The lowest energy per electron in the attractive Hubbard model on the square-octagon lattice

Spin-½ electrons move on an infinite two-dimensional lattice with sites A, B, C and D in each cell. Each cell's bonds, with the far end's cell offset in brackets, are of two types:
  α (in squares): A–B, A–D, B–C, C–D
  β (between squares): A–C(1,0), B–D(0,1)
Each site has three bonds.

  H = −Σ_bonds t T_ij + Σ_sites U d_i,

with T_ij = Σ_σ (c†_iσ c_jσ + h.c.), n_i = n_i↑ + n_i↓ and d_i = n_i↑ n_i↓. Here t = 1 and U = −4. What is the least x = x_c for which H + xN ≥ 0 at every electron number N? Then −x_c is the infimum of the energy per electron.

Bounds are rounded outwards (lower ones down, upper ones up), and Lanczos's values of Δ up. Percentages come from the printed bounds.

A lower bound on x_c. A pair of energy Δ shows that x_c ≥ −Δ/2. At wave vector k the one-electron levels solve ε⁴ − 6ε² + (4 cos k₁ + 4 cos k₂)ε + 1 − 2 cos(k₁ + k₂) − 2 cos(k₁ − k₂) = 0. Apply c†_A↑ c†_A↓ + c†_B↑ c†_B↓ + c†_C↑ c†_C↓ + c†_D↑ c†_D↓, summed over the cells R with phase exp(ik·R) at k = (0, 0), to the empty lattice. Lanczos's recursion from this state has the diagonal elements −4, 0, 0, 0, 0 and squared couplings 12, 32/3, 22/3, 102/11. Two vectors give Δ = −2 − √(4 + 12) ≤ −6.0000, and further ones −6.4814, −6.5870 and −6.6216.
A larger basis has every configuration, up to translation, that H reaches in a few steps from a pair within one site. With 112 of them, the lowest Δ is about −6.626 at k = (0, 0), −6.526 at (0, π/2), −6.373 at (0, π), −6.533 at (π/3, π/3), −6.271 at (2π/3, 2π/3), −6.247 at (π, π/2) and −5.976 at (π, π). At k = (0, 0) the proved bounds are:
steps | configurations | x_c is at least
1 | 16 | 3.0000
2 | 36 | 3.2429
3 | 68 | 3.2944
4 | 112 | 3.3132
6 | 228 | 3.3233
9 | 484 | 3.3247
Going on to 836 configurations adds nothing at this precision.
One electron at k = (0, 0) has energy at most −3.0000, so x_c ≥ 3, which is no better.

An upper bound. Spread the terms of one cell of H + xN over equivalent places in a cluster operator h, or in several (I, II, …). The whole is then a positive sum of symmetric copies of these, so if the empty state is lowest in each, it is an exact ground state. The table has the least x for which this was proved, with each type of term's total shared equally and with the shares optimized. In equal sharing, each of several clusters counts once for every symmetric copy that it has per cell. All sites are equivalent. Sites are named by position, so B10 is site B of cell (1,0).
row | sites | bonds | equal weights | optimized | excess over 3.3247 | seconds
(a) | A00 B00; A00 C10 | 1α; 1β | 4.163 | 4.163 | 25% | <0.1
(b) | A00 B00 D01 | 1α 1β | 4.388 | 3.887 | 17% | <0.1
(c) | A00 B00 C00 D01 | 2α 1β | 4.341 | 3.733 | 12% | <0.1
(d) | A00 B00 C00 D00 D01 | 4α 1β | 4.111 | 3.654 | 9.9% | <0.1
(e) | A00 B00 C00 D00 D01 C10 | 4α 2β | 4.039 | 3.589 | 7.9% | 0.2
(f) | A00 B00 C00 D00 A01 C01 D01 | 6α 1β | 5.105 | 3.553 | 6.9% | 0.7
(g) | A01 B10 A11 B11 C11 D11 D12 | 4α 3β | 4.421 | 3.543 | 6.6% | 0.7
(h) | A00 B00 C00 D00 A01 B01 C01 D01 | 8α 1β | 5.447 | 3.528 | 6.1% | 3
(i) | A01 B10 A11 B11 C11 D11 D12 C21 | 4α 4β | 4.865 | 3.505 | 5.4% | 2

Row (a), with sites numbered from 1 as listed, has bonds α 12 in I and β 12 in II. At x = 4.17, take
  h on I = −4 T_12 − 10.667(d_1 + d_2)/2 + 11.12(n_1 + n_2)/2.
  h on II = −2 T_12 − 5.333(d_1 + d_2)/2 + 5.56(n_1 + n_2)/2.
With 1, 2, … electrons the lowest levels are all positive: about 1.56, 0.02, 7.35, 11.57 on I; 0.78, 0.01, 3.67, 5.79 on II. So x_c ≤ 4.17. The table's 4.163 has a separate certificate, not shown, with less rounded coefficients.

Row (b) has bonds α 12, β 23. At x = 3.89, take
  h = −4 T_12 − 2 T_23 − 5.333 d_1 − 11.544 d_2 + 0.877 d_3 + 5.187 n_1 + 9.549 n_2 + 0.824 n_3.
The levels are all positive: about 0.18, 0.01, 1.40, 3.04, 11.26, 15.12. So x_c ≤ 3.89. The table's 3.887 has a separate certificate.

Row (d) has bonds α 12 14 23 34, β 25. At x = 3.66, take
  h = −3.49(T_12 + T_23)/2 − 0.51(T_14 + T_34)/2 − 2 T_25 − 4.862(d_1 + d_3)/2 − 9.611 d_2 + 0.359 d_4 − 1.886 d_5 + 4.59(n_1 + n_3)/2 + 7.836 n_2 + 0.108 n_4 + 2.106 n_5.
The levels are all positive: about 0.005, 0.01, 0.20, 0.65, 2.07, 2.60, 4.01, 4.63, 10.84, 13.28. So x_c ≤ 3.66. The table's 3.654 has a separate certificate.

Row (e) has bonds α 12 14 23 34, β 16 25. At x = 3.59, take
  h = −1.911 T_12 − 1.816(T_14 + T_23)/2 − 0.273 T_34 − 2(T_16 + T_25)/2 − 12.223(d_1 + d_2)/2 − 2.465(d_3 + d_4)/2 − 1.312(d_5 + d_6)/2 + 10.159(n_1 + n_2)/2 + 2.445(n_3 + n_4)/2 + 1.756(n_5 + n_6)/2.
The levels are all positive: about 0.28, 0.001, 0.54, 0.69, 1.37, 1.59, 2.52, 2.85, 5.13, 6.12, 10.77, 12.72. So x_c ≤ 3.59. The table's 3.589 has a separate certificate.

Row (i) is best, and equal weights reach only 4.039. Result: 3.3247 ≤ x_c ≤ 3.505. So no larger complex can lie more than 0.1803 per electron below the best of the trial states. The upper bound comes from row (i), by a separate certificate that is not shown.